The order of the low levels of Be₄¹⁴⁺ (line with spacings R, 2R and R, R = 0.8 bohr)

Two electrons move in the continuum around fixed nuclei: Be(1), Be(2), Be(3) and Be(4) lie on a line in that order, with spacings R, 2R and R, where R = 0.8. In atomic units Ĥ = h₁ + h₂ + 1/r₁₂, with h = −∇²/2 − 4/r_Be(1) − 4/r_Be(2) − 4/r_Be(3) − 4/r_Be(4). Energies omit the nuclear repulsion, 2·16/0.8 + 16/1.6 + 2·16/2.4 + 16/3.2 ≈ 68.333. The point group is D∞h, of whose rotations about the z axis only multiples of 45° are used to sort the states. Levels are numbered 1¹Σg⁺, 2¹Σg⁺, … in each sector. How much of their order can be proved?

Bounds are rounded outwards (lower ones down, upper ones up). Gaps come from the printed numbers.

The states of h below −7.4 are counted by the eigenvalues above 1 of its Birman–Schwinger kernel. Expanding that in 1540 Sturmians, with a bound on the rest, shows that eigenvalue number 14 is at most 0.995, so there are only 13: 4×σg + 3×σu + 2×πu + πg. Gaussian orbitals |i⟩ approximate those, and σu + πu + 2×σg + πg more allow for correlation. Bounds on their residuals prove h ≥ Σ eᵢ|i⟩⟨i| − 7.4(1 − P), where P projects on all 20. These are the main ones used below, with their radius about the centre of charge, their mean inverse distance from each kind of centre (which shows where they sit) and their e:

orbital | √⟨r²⟩ | ⟨1/r_Be(1)⟩ | ⟨1/r_Be(2)⟩ | e
1σg | 1.15 | 1.24 | 1.91 | −17.799
1σu | 1.17 | 1.27 | 1.90 | −17.736
2σg | 1.42 | 1.82 | 1.34 | −14.839
2σu | 1.43 | 1.83 | 1.43 | −14.695

Without repulsion a configuration has its bare energy, the sum of its e. A state with an electron outside P is only known to lie above −17.799 − 7.4 = −25.199, a ceiling on every bound from these orbitals. Bazley's projection restores part of the repulsion: by Cauchy–Schwarz, 1/r₁₂ is at least the operator that is (Q r₁₂ Q)⁻¹ on a set Q of configurations and 0 elsewhere, so that replacement lowers every level. Here Q holds all 400 products, and the true Ĥ in the same space gives upper bounds (12 s). Each gap is relative to the level's distance below the one-electron ion at −17.785.

level | leading configuration (uncertified) | its bare energy | lower | upper | gap
1¹Σg⁺ | (1σg)² 54% | −17.799 − 17.799 = −35.598 | −35.049 | −35.015 | 0.20%
1³Σu⁺ | 1σg 1σu over 99% | −17.799 − 17.736 = −35.535 | −35.046 | −35.013 | 0.19%
1¹Σu⁺ | 1σg 1σu 97% | −17.799 − 17.736 = −35.535 | −33.755 | −33.502 | 1.6%
2¹Σg⁺ | (1σu)² 53% | −17.736 − 17.736 = −35.472 | −33.749 | −33.499 | 1.6%
1³Σg⁺ | 1σg 2σg 63% | −17.799 − 14.839 = −32.638 | −32.123 | −32.074 | 0.34%
2¹Σu⁺ | 1σu 2σg 53% | −17.736 − 14.839 = −32.575 | −32.106 | −32.057 | 0.34%
3¹Σg⁺ | 1σg 2σg 56% | −17.799 − 14.839 = −32.638 | −32.066 | −32.016 | 0.35%
2³Σu⁺ | 1σu 2σg 55% | −17.736 − 14.839 = −32.575 | −32.062 | −32.013 | 0.34%
3³Σu⁺ | 1σg 2σu 55% | −17.799 − 14.695 = −32.494 | −31.386 | −31.273 | 0.84%
2³Σg⁺ | 1σu 2σu 63% | −17.736 − 14.695 = −32.431 | −31.372 | −31.260 | 0.83%
3¹Σu⁺ | 1σg 2σu 51% | −17.799 − 14.695 = −32.494 | −30.589 | −30.111 | 3.9%
4¹Σg⁺ | 1σu 2σu 54% | −17.736 − 14.695 = −32.431 | −30.582 | −30.110 | 3.8%
5¹Σg⁺ | (2σg)² 57% | −14.839 − 14.839 = −29.678 | −29.133 | −29.062 | 0.63%
4³Σu⁺ | 2σg 2σu over 99% | −14.839 − 14.695 = −29.534 | −29.117 | −29.053 | 0.57%

The same calculation puts every other level at −27.908 or above, so exactly 8·1 + 6·3 = 26 states lie lower, counting each level's spin and spatial degeneracy. The proved order is {1¹Σg⁺, 1³Σu⁺} < {1¹Σu⁺, 2¹Σg⁺} < {1³Σg⁺, 2¹Σu⁺, 3¹Σg⁺, 2³Σu⁺} < {3³Σu⁺, 2³Σg⁺} < {3¹Σu⁺, 4¹Σg⁺} < {5¹Σg⁺, 4³Σu⁺}, with chains of overlapping enclosures in braces. Within braces, 1³Σg⁺ lies below 3¹Σg⁺ and 2³Σu⁺. Repulsion puts 2³Σg⁺ below 3¹Σu⁺, although 1σu 2σu starts 0.063 above 1σg 2σu.

Separate Temple–Lehmann bounds with correlated Gaussians narrow 1¹Σg⁺ to [−35.016661, −35.016310], 1³Σu⁺ to [−35.014011, −35.013908], 1¹Σu⁺ to [−33.525413, −33.524832], 2³Σu⁺ to [−32.01532, −32.01436], 3³Σu⁺ to [−31.2824, −31.2800] and 4³Σu⁺ to [−29.0571, −29.0539]. That sharpens the order to 1¹Σg⁺ < 1³Σu⁺ < {2¹Σg⁺, 1¹Σu⁺} < {1³Σg⁺, 2¹Σu⁺, 3¹Σg⁺} < 2³Σu⁺ < {2³Σg⁺, 3³Σu⁺} < {3¹Σu⁺, 4¹Σg⁺} < 5¹Σg⁺ < 4³Σu⁺. Within braces, 1³Σg⁺ lies below 3¹Σg⁺.

Where one configuration makes up at least half of both a triplet and a singlet of the same symmetry, the best of these enclosures test Hund's rule. The means are those of the pure configuration in each spin:

configuration | levels | ⟨r₁₂⟩ | ⟨1/r₁₂⟩ | singlet − triplet | lower level
1σg 1σu | 1³Σu⁺, 1¹Σu⁺ | 2.15, 0.633 | 0.496, 2.14 | [1.488495, 1.489179] | triplet
1σg 2σg | 1³Σg⁺, 3¹Σg⁺ | 1.65, 1.47 | 0.823, 1.44 | [0.008, 0.107] | triplet
1σu 2σg | 2³Σu⁺, 2¹Σu⁺ | 1.67, 1.47 | 0.850, 1.43 | [−0.09164, −0.04168] | singlet
1σg 2σu | 3³Σu⁺, 3¹Σu⁺ | 1.64, 1.48 | 0.853, 1.46 | [0.6910, 1.1714] | triplet
1σu 2σu | 2³Σg⁺, 4¹Σg⁺ | 1.66, 1.48 | 0.832, 1.50 | [0.678, 1.262] | triplet